Lattice gas on the trellis lattice, with V₁, V₂, V₂′, V₃ and V₄

The infinite trellis lattice has sites (0,0), (0,1), repeated with periods (2,0) and (1,2), with metric R² = x² + 3y². Each site has an occupation n = 0 or 1, and H = Σ V nᵢnⱼ, counting each pair once, with couplings labelled by symmetry class.

class | R² | example | pairs per site
1 | 3 | (0,0) to (0,1) | 1/2
2 | 4 | (1,−1) to (0,0) | 1
2′ | 4 | (0,0) to (2,0) | 1
3 | 7 | (0,0) to (2,1) | 1
4 | 12 | (3,−1) to (0,0) | 1

Bound the least energy per site E₀ at each density θ from 0 to 1/2, for (V₁, V₂, V₂′, V₃, V₄) = (3, 1, 2, 1, 1), (−12, 7, 10, 2, 6), (4, −1, 2, 1, −4) and (6, −2, 5, 4, 6).

With spatial averages θ = ⟨n⟩ and P = ⟨nᵢnⱼ⟩, the energy per site is E = (1/2)V₁P₁ + V₂P₂ + V₂′P₂′ + V₃P₃ + V₄P₄. An inequality that holds in every state of a small cluster can be averaged over all the cluster's symmetry images. That makes it a linear constraint on these moments in any configuration, periodic or not. Below, a, b, c, … are the values on a cluster's sites, in order, and brackets give the classes of their pairs. Coexisting domains of two structures attain the chord between their points (θ, E). Kanamori's method proves a chord to be E₀ by writing E minus the chord as a sum of nonnegative terms.

For (3, 1, 2, 1, 1), E = (3/2)P₁ + P₂ + 2P₂′ + P₃ + P₄. A search of periodic cells suggests these structures, with moments (θ, P₁, P₂, P₂′, P₃, P₄):
I: the empty lattice; (0, 0, 0, 0, 0, 0); E = 0
II: particles only where 2x − y ≡ 0 mod 8 (4-site cell); (1/4, 0, 0, 0, 0, 0); E = 0
III: particles only where 4x + y ≡ 0, 3, 4, 9 mod 10 (10-site cell); (2/5, 0, 1/5, 0, 3/10, 0); E = 1/2
IV: particles only where y ≡ 1 mod 2 (2-site cell); (1/2, 0, 0, 1/2, 0, 0); E = 1

Chord I–II is exact, as E = (3/2)P₁ + P₂ + 2P₂′ + P₃ + P₄ ≥ 0.
On the rhombus a (−1,−1), b (1,−1), c (0,0), d (2,0) [ac, bc, bd in class 2; ab, cd in 2′; ad in 4], the integer N = a+b+c+d has ⟨N⟩ = 4θ and ⟨N²⟩ = 4θ + 6P₂ + 4P₂′ + 2P₄, so (N−1)(N−2) ≥ 0 gives L₁ = 1 − 4θ + 3P₂ + 2P₂′ + P₄ ≥ 0.
On the rectangle a (0,0), b (2,0), c (0,1), d (2,1) [ac, bd in 1; ab, cd in 2′; ad, bc in 3], N = a+b+c+d has ⟨N⟩ = 4θ and ⟨N²⟩ = 4θ + 4P₁ + 4P₂′ + 4P₃, so (N−1)(N−2) ≥ 0 gives L₂ = 1 − 4θ + 2P₁ + 2P₂′ + 2P₃ ≥ 0.
Chord II–III is exact, as E − ((10/3)θ − 5/6) = (1/3)L₁ + (1/2)L₂ + (1/2)P₁ + (1/3)P₂′ + (2/3)P₄ ≥ 0.
On (1,−1), (−2,0), (0,0) [ac in 2; bc in 2′; ab in 4], (a+b+c−1)(a+b+c−2) ≥ 0 gives L₃ = 1 − 3θ + P₂ + P₂′ + P₄ ≥ 0.
Chord III–IV is exact, as E − (5θ − 3/2) = (1/2)L₂ + L₃ + (1/2)P₁ ≥ 0.

So at chemical potential μ the ground state has θ = 1/4 for 0 < μ < 10/3 and θ = 2/5 for 10/3 < μ < 5. A linear program at fixed θ also bounds E₀, starting from the range that the one-site moment leaves each term alone (Fréchet's inequalities). The table gives its bound at the θ of II, III and IV as larger clusters are admitted, and the worst gap there, relative to the 5/8 by which IV beats a random arrangement with the same θ, which has E = 13/8.

θ | 1/4 | 2/5 | 1/2 | gap
each term alone (Fréchet) | 0 | 0 | 0 | 160%
plus L on ≤ 3 sites | 0 | 1/5 | 1/2 | 80%
plus L on ≤ 4 sites | 0 | 1/2 | 1 | 0

For (−12, 7, 10, 2, 6), E = −6P₁ + 7P₂ + 10P₂′ + 2P₃ + 6P₄. The candidates are:
I: θ = 0, E = 0
V: particles only at (0,0), (0,1), with periods (4,0), (2,4) (8-site cell); (1/4, 1/4, 0, 0, 0, 0); E = −3/2
VI: particles only where x ≡ 0, 1 mod 5 (10-site cell); (2/5, 2/5, 1/5, 0, 0, 0); E = −1
VII: particles only where 2x − y ≡ 0, 7 mod 8 (4-site cell); (1/2, 1/2, 1/4, 0, 0, 1/4); E = 1/4

On (0,0), (0,1) [in class 1], L₄ = ⟨b(1−a)⟩ = θ − P₁ ≥ 0.
Chord I–V is exact, as E + 6θ = 6L₄ + 7P₂ + 10P₂′ + 2P₃ + 6P₄ ≥ 0.
Chord V–VI is exact, as E − ((10/3)θ − 7/3) = (7/3)L₁ + 6L₄ + (16/3)P₂′ + 2P₃ + (11/3)P₄ ≥ 0.
Chord VI–VII is exact, as E − ((25/2)θ − 6) = (1/2)L₁ + (11/2)L₃ + 6L₄ + (7/2)P₂′ + 2P₃ ≥ 0.
So θ = 1/4 for −6 < μ < 10/3 and θ = 2/5 for 10/3 < μ < 25/2. At θ = 1/2 the linear program's bound, with Fréchet's inequalities always kept, drops from 1/4 to 0 without L₁ and −2/3 without L₃. No other single L matters there.

For (4, −1, 2, 1, −4), E = 2P₁ − P₂ + 2P₂′ + P₃ − 4P₄. The candidates are:
I: θ = 0, E = 0
VIII: particles only where x + 3y ≡ 0 mod 6 (12-site cell); (1/6, 0, 0, 0, 0, 1/6); E = −2/3
IX: particles only where 2x − y ≡ 0, 1 mod 6 (6-site cell); (1/3, 0, 0, 0, 1/6, 1/3); E = −7/6
X: particles only where x + y ≡ 0 mod 2 (4-site cell); (1/2, 0, 1/2, 1/2, 0, 1/2); E = −3/2

On (3,−1), (0,0) [in class 4], L₅ = ⟨a(1−b)⟩ = θ − P₄ ≥ 0.
On the sites of L₃, (b+c−a)(b+c−a−1) ≥ 0 gives L₆ = θ − P₂ + P₂′ − P₄ ≥ 0.
Chord I–VIII is exact, as E + 4θ = 3L₅ + L₆ + 2P₁ + P₂′ + P₃ ≥ 0.
On a (−2,0), b (0,0), c (2,0), d (−2,1), e (0,1), f (2,1), g (1,2), add these lines, whose means follow the arrows:
  2(d + g) − (a + b + c + e + f) → −θ
  ad + be + cf → 3P₁
  2fg → 2P₂
  ab + bc + de + ef → 4P₂′
  3bd + ae + bf + ce → 6P₃
  −5dg → −5P₄
  2cg − 2bg → 0, in a further class 5, with R² = 13
  ac − df → 0, in a further class 6, with R² = 16
  af − cd → 0, in a further class 7, with R² = 19
Over 2⁷ states the least sum is −1, so L₇ = 1 − θ + 3P₁ + 2P₂ + 4P₂′ + 6P₃ − 5P₄ ≥ 0.
Chord VIII–IX is exact, as E − (−3θ − 1/6) = (11/6)L₅ + (4/3)L₆ + (1/6)L₇ + (3/2)P₁ ≥ 0.
Chord IX–X is exact, as E − (−2θ − 1/2) = (1/2)L₂ + 3L₅ + L₆ + P₁ ≥ 0.
So θ = 1/6 for −4 < μ < −3 and θ = 1/3 for −3 < μ < −2. At θ = 1/2 the linear program's bound drops from −3/2 to −5/3 without L₂ and −2 without L₆. No other single L matters there.

For (6, −2, 5, 4, 6), E = 3P₁ − 2P₂ + 5P₂′ + 4P₃ + 6P₄. The candidates are:
I: θ = 0, E = 0
XI: particles only where 2x − 3y ≡ 0, 5 mod 16 (8-site cell); (1/4, 0, 1/8, 0, 0, 0); E = −1/4
XII: particles only where 2x − y ≡ 0, 1, 2, 3 mod 10 (10-site cell); (2/5, 1/5, 1/5, 0, 1/10, 0); E = 3/5
XIII: particles only where 2x + 3y ≡ 0, 1, 2 mod 6 (6-site cell); (1/2, 0, 1/3, 1/6, 1/3, 0); E = 3/2

On (1,−1), (0,0), (2,0) [ab, ac in 2; bc in 2′], (b+c−a)(b+c−a−1) ≥ 0 gives L₈ = θ − 2P₂ + P₂′ ≥ 0.
Chord I–XI is exact, as E + θ = L₈ + 3P₁ + 4P₂′ + 4P₃ + 6P₄ ≥ 0.
On a (0,0), b (2,0), c (−2,1), d (0,1), e (2,1), f (4,1), g (−1,2), k (1,2), l (3,2), add:
  2(g + l) − (c + f + k) − 3(a + b) − 4(d + e) → −13θ
  3(ad + be) → 6P₁
  dk + ek − 2(cg + dg + el + fl) → −6P₂
  4de + 3(ab + cd + ef) → 13P₂′
  3(ac + ae + bd + bf) → 12P₃
  2(dl + eg) + ck + fk → 6P₄
  ce + df − 2gl → 0, in class 6
Over 2⁹ states the least sum is −4, so L₉ = 4 − 13θ + 6P₁ − 6P₂ + 13P₂′ + 12P₃ + 6P₄ ≥ 0.
Chord XI–XII is exact, as E − ((17/3)θ − 5/3) = L₂ + (1/2)L₈ + (1/6)L₉ + (1/3)P₂′ + 5P₄ ≥ 0.
On a (0,0), b (2,0), c (−2,1), d (0,1), e (2,1), f (−1,2), g (1,2), add:
  g − (b + c + f) − 2(d + e) − 3a → −9θ
  2ad + be → 3P₁
  −(dg + eg) → −2P₂
  2de + ab + cd + fg → 5P₂′
  2ae + ac + bd → 4P₃
  cg + ef → 2P₄
  af − bg → 0, in class 5
Over 2⁷ states the least sum is −3, so L₁₀ = 3 − 9θ + 3P₁ − 2P₂ + 5P₂′ + 4P₃ + 2P₄ ≥ 0.
Chord XII–XIII is exact, as E − (9θ − 3) = L₁₀ + 4P₄ ≥ 0.
So θ = 1/4 for −1 < μ < 17/3 and θ = 2/5 for 17/3 < μ < 9. At θ = 1/2 the linear program's bound drops from 3/2 to 11/9 without L₁₀. No other single L matters there.

The searches whose results were kept took 0.5 s.